The order of the low levels of two electrons on four charges 1/2 (60° rhombus, R = 3 bohr)

Two electrons move in the continuum around fixed point charges: X(1), X(2), X(3) and X(4) go round a rhombus of side R, whose angle at X(1) is 60°, where R = 3. In atomic units Ĥ = h₁ + h₂ + 1/r₁₂, with h = −∇²/2 − (1/2)/r_X(1) − (1/2)/r_X(2) − (1/2)/r_X(3) − (1/2)/r_X(4). Energies omit the Coulomb energy among the centres, 5·(1/4)/3 + (1/4)/5.196 ≈ 0.465. The point group is D2h, with X(1) at (2.60, 0, 0), X(2) at (0, 1.50, 0), X(3) at (−2.60, 0, 0) and X(4) at (0, −1.50, 0). Levels are numbered 1¹Ag, 2¹Ag, … in each sector. How much of their order can be proved?

Bounds are rounded outwards (lower ones down, upper ones up). Gaps come from the printed numbers.

The states of h below −0.091 are counted by the eigenvalues above 1 of its Birman–Schwinger kernel. Expanding that in 1540 Sturmians, with a bound on the rest, shows that eigenvalue number 31 is at most 0.97, so there are only 30: 8×ag + 5×b₃u + 5×b₂u + 5×b₁u + 2×b₁g + 2×b₂g + 2×b₃g + au. Gaussian orbitals |i⟩ approximate those, and 3×ag + 2×b₃u + b₁g + b₂g + b₃g + b₂u + b₁u more allow for correlation. Bounds on their residuals prove h ≥ Σ eᵢ|i⟩⟨i| − 0.091(1 − P), where P projects on all 40. These are the main ones used below, with their radius about the centre of charge, their mean inverse distance from each kind of centre (which shows where they sit) and their e:

orbital | √⟨r²⟩ | ⟨1/r_X(1)⟩ | ⟨1/r_X(2)⟩ | e
1ag | 2.39 | 0.39 | 0.51 | −0.6729
1b₃u | 3.42 | 0.45 | 0.32 | −0.4661
1b₂u | 3.33 | 0.28 | 0.46 | −0.4199
1b₁u | 4.07 | 0.26 | 0.29 | −0.3402
2ag | 4.8 | 0.31 | 0.29 | −0.3010

Without repulsion a configuration has its bare energy, the sum of its e. A state with an electron outside P is only known to lie above −0.6729 − 0.091 = −0.7639, a ceiling on every bound from these orbitals. Bazley's projection restores part of the repulsion: by Cauchy–Schwarz, 1/r₁₂ is at least the operator that is (Q r₁₂ Q)⁻¹ on a set Q of configurations and 0 elsewhere, so that replacement lowers every level. Here Q holds all 1600 products, and the true Ĥ in the same space gives upper bounds (30 s). Each gap is relative to the level's distance below the one-electron ion at −0.673.

level | leading configuration (uncertified) | its bare energy | lower | upper | gap
1¹Ag | (1ag)² 86% | −0.6729 − 0.6729 = −1.3458 | −1.005 | −0.998 | 2.2%
1³B₃u | 1ag 1b₃u 94% | −0.6729 − 0.4661 = −1.1390 | −0.904 | −0.901 | 1.3%
1³B₂u | 1ag 1b₂u 91% | −0.6729 − 0.4199 = −1.0928 | −0.851 | −0.847 | 2.3%
1¹B₃u | 1ag 1b₃u 74% | −0.6729 − 0.4661 = −1.1390 | −0.825 | −0.818 | 4.8%
1³B₁u | 1ag 1b₁u 83% | −0.6729 − 0.3402 = −1.0131 | −0.796 | −0.794 | 1.7%
1¹B₂u | 1ag 1b₂u 58% | −0.6729 − 0.4199 = −1.0928 | −0.792 | −0.786 | 5.3%
1³Ag | 1ag 2ag 61% | −0.6729 − 0.3010 = −0.9739 | −0.784 | −0.782 | 1.8%
1¹B₁u | 1ag 1b₁u 62% | −0.6729 − 0.3402 = −1.0131 | −0.775 | −0.772 | 3.0%

The same calculation puts every other level at −0.767 or above, so exactly 4·1 + 4·3 = 16 states lie lower, counting each level's spin and spatial degeneracy. The proved order is 1¹Ag < 1³B₃u < 1³B₂u < 1¹B₃u < 1³B₁u < 1¹B₂u < 1³Ag < 1¹B₁u. Repulsion puts 1³B₁u below 1¹B₂u, although 1ag 1b₁u starts 0.0797 above 1ag 1b₂u.

Separate Temple–Lehmann bounds with correlated Gaussians narrow 1¹Ag to [−0.99981979, −0.99981870], 1³B₃u to [−0.90191236, −0.90191078] and 1³B₂u to [−0.84804383, −0.84803615].

Where one configuration makes up at least half of both a triplet and a singlet of the same symmetry, the best of these enclosures test Hund's rule. The means are those of the pure configuration in each spin:

configuration | levels | ⟨r₁₂⟩ | ⟨1/r₁₂⟩ | singlet − triplet | lower level
1ag 1b₃u | 1³B₃u, 1¹B₃u | 4.45, 3.24 | 0.257, 0.402 | [0.07691078, 0.08391236] | triplet
1ag 1b₂u | 1³B₂u, 1¹B₂u | 4.28, 3.25 | 0.269, 0.411 | [0.05603615, 0.06204383] | triplet
1ag 1b₁u | 1³B₁u, 1¹B₁u | 4.68, 4.06 | 0.248, 0.317 | [0.019, 0.024] | triplet